The 4dδ level of NC¹²⁺ at R = 0.6 bohr

An electron in ℝ³ has H = −½Δ − 7/r_A − 6/r_B in atomic units, with A and B fixed 0.6 apart. In ξ = (r_A+r_B)/0.6 and η = (r_B−r_A)/0.6, 4dδ has axial angular momentum m = 2, one node in ξ and no node in η. We enclose the 4dδ eigenvalue E.

Bounds are rounded outwards (lower ones down, upper ones up). Gaps and percentages come from the printed numbers, unless stated otherwise.

At R = 0 the level is the 4d state of charge 13, at −169/32. At large R, 4dδ becomes A's n = 4 parabolic state with n₁ = 1, n₂ = 0, at −49/32.

With E = −(50/9)p², 2r_Ar_B(H−E) splits into
X = −∂(ξ²−1)∂ + 4/(ξ²−1) + p²(ξ²−1) − 7.8ξ on ξ > 1 and Y = −∂(1−η²)∂ + 4/(1−η²) + p²(1−η²) − 0.6η on |η| < 1.
Let α be X's second eigenvalue, and β Y's lowest. Both grow with p, and they cancel at the p of 4dδ. So any p and λ with α ≥ λ ≥ −β prove E ≥ −(50/9)p², and the reverse inequalities prove the reverse.

For a lower bound take p = 0.935 and λ = −6.7, and put ν = 7.8/2p = 780/187 and x = 1.87(ξ−1). Expand in Laguerre functions, f = x e^(−x/2) Σ cₖLₖ⁽²⁾(x), whose squared norms go as the binomials C(k+2,2). X is the diagonal 3.74(k+3/2) − ν(ν−1) − 7.8, plus D†D with D = x d/dx + x/2 − 593/187, minus 3.74/(x+3.74). D†D is a sum of squares that link neighbouring k. The last term is −1 plus more squares, since f²x/(x+3.74) is the minimum of (f−d)² + xd²/3.74 over a second series d with coefficients dₖ. Dropping the squares that reach k ≥ 3 can only lower X + 6.7. It leaves a diagonal tail ≥ 1.50 and this form, exact in the proof and rounded here:
−9.717c₀² − 17.93c₁² − 13.42c₂² + (2.171c₀ + 3c₁)² + 3(1.171c₁ + 4c₂)² + (c₀ − d₀)² + 3(c₁ − d₁)² + 6(c₂ − d₂)² + 0.8021(d₀ − d₁)² + 3.209(d₁ − d₂)².
Gaussian elimination, here and below on the exact form, gives the pivots 1.80 (d₀), −4.56 (c₀), 6.70 (d₁), 5.52 (c₁), 7.12 (d₂), 4.43 (c₂). Each negative one counts an eigenvalue under λ, and with one negative pivot, α ≥ −6.7.

On series Σ (2l+1)uₗPₗ⁽²⁾(η) of associated Legendre functions, Y − 6.7 has the form Σ C(l+2,4)[(2l+1)(l²+l−7.3)uₗ² + 0.6(l+3)(uₗ−uₗ₊₁)² + 0.874225(l+3)(l+4)(uₗ−uₗ₊₂)²/(2l+3)]. Dropping the squares that reach l ≥ 6 leaves a tail ≥ 34.7 and this symmetric 4×4 band matrix:
l | diagonal | to l+1 | to l+2 | pivot
2 | 0.2467 | −3 | −3.747 | 0.247
3 | 205.9 | −18 | −20.40 | 169
4 | 1799 | −63 | – | 1718
5 | 8823 | – | – | 8818
With no negative pivot, β ≥ 6.7 and E ≥ −(50/9)(0.935)² ≥ −4.857.

For an upper bound keep every square, but set the coefficients with k ≥ 3 or l ≥ 6 to zero, which can only raise α and β. At p = 0.927, λ = −6.8 and ν = 1300/309, X + 6.8 gives
−9.931c₀² − 18.67c₁² − 15.09c₂² + (2.207c₀ + 3c₁)² + 3(1.207c₁ + 4c₂)² + 6(0.2071c₂)² + (c₀ − d₀)² + 3(c₁ − d₁)² + 6(c₂ − d₂)² + 0.8091(d₀ − d₁)² + 3.236(d₁ − d₂)² + 8.091d₂²,
with pivots 1.81 (d₀), −4.61 (c₀), 6.73 (d₁), 5.24 (c₁), 15.2 (d₂), −0.984 (c₂), so α < −6.8. Y − 6.8 gives Σ C(l+2,4)[(2l+1)(l²+l−7.4)uₗ² + 0.6(l+3)(uₗ−uₗ₊₁)² + 0.859329(l+3)(l+4)(uₗ−uₗ₊₂)²/(2l+3)], which is about −0.32 at (u₂, u₃, u₄, u₅) = (1, 0, 0, 0). So β < 6.8 and E < −4.774.

Keeping N Laguerre and L Legendre terms, and tuning p, gives these bounds on E. The spreads are the distances between the two bounds on α, and on β, at the true p.
N | L | α spread | β spread | lower | upper | gap/(−E) | time
0 | 0 | – | – | −7.36 | none | – | 7 ms
3 | 2 | 0.008 | 0.7 | −5.07 | −4.80 | 5.6% | 8 ms
3 | 4 | 0.008 | 6×10⁻⁵ | −4.8081 | −4.8054 | 0.056% | 8 ms
4 | 4 | 0.0003 | 6×10⁻⁵ | −4.80700 | −4.80689 | 0.0023% | 7 ms
5 | 6 | 2×10⁻⁵ | 2×10⁻⁹ | −4.8069418 | −4.8069351 | 0.00014% | 7 ms
6 | 6 | 3×10⁻⁶ | 2×10⁻⁹ | −4.80693882 | −4.80693799 | 1.7×10⁻⁵% | 7 ms
8 | 6 | 8×10⁻⁸ | 2×10⁻⁹ | −4.806938384 | −4.806938356 | 5.8×10⁻⁷% | 8 ms
The first row, with no squares, solves 10p + 3.9/p − 15.21/p² = 3.4. With long cuts but one whole group of squares omitted, the bound is −6.48 without D†D (35% too low), −5.07 without p²(1−η²) (5.5% too low), −5.01 without 0.6(1−η) (4.2% too low) and −4.97 without the differences of the dₖ (3.4% too low).

Uncertified, the eigenfunctions of X and Y for 4dδ have ⟨ξ⟩ = 3.565, ⟨ξ²⟩ = 17.41, ⟨η⟩ = 0.030 and ⟨η²⟩ = 0.147. So ⟨1/r_A⟩ = (10/3)(3.565 + 0.030)/(17.41 − 0.147) = 0.694, ⟨1/r_B⟩ = (10/3)(3.565 − 0.030)/(17.41 − 0.147) = 0.683. Their unrounded values give ⟨−½Δ⟩ = 4.15 and, by the virial theorem, dE/dR = 1.1.

Changing the number of η nodes from 0, cuts that reach a gap of 0.01% before rounding give:
level | ξ, η nodes | p | N | L | E
4dδ | 1, 0 | 0.93 | 4 | 3 | [−4.8074, −4.8068]
5fδ | 1, 1 | 0.78 | 4 | 4 | [−3.3673, −3.3671]
6gδ | 1, 2 | 0.65 | 6 | 5 | [−2.3600, −2.3599]
7hδ | 1, 3 | 0.56 | 8 | 6 | [−1.7314, −1.7313]
8iδ | 1, 4 | 0.49 | 11 | 7 | [−1.3237, −1.3236]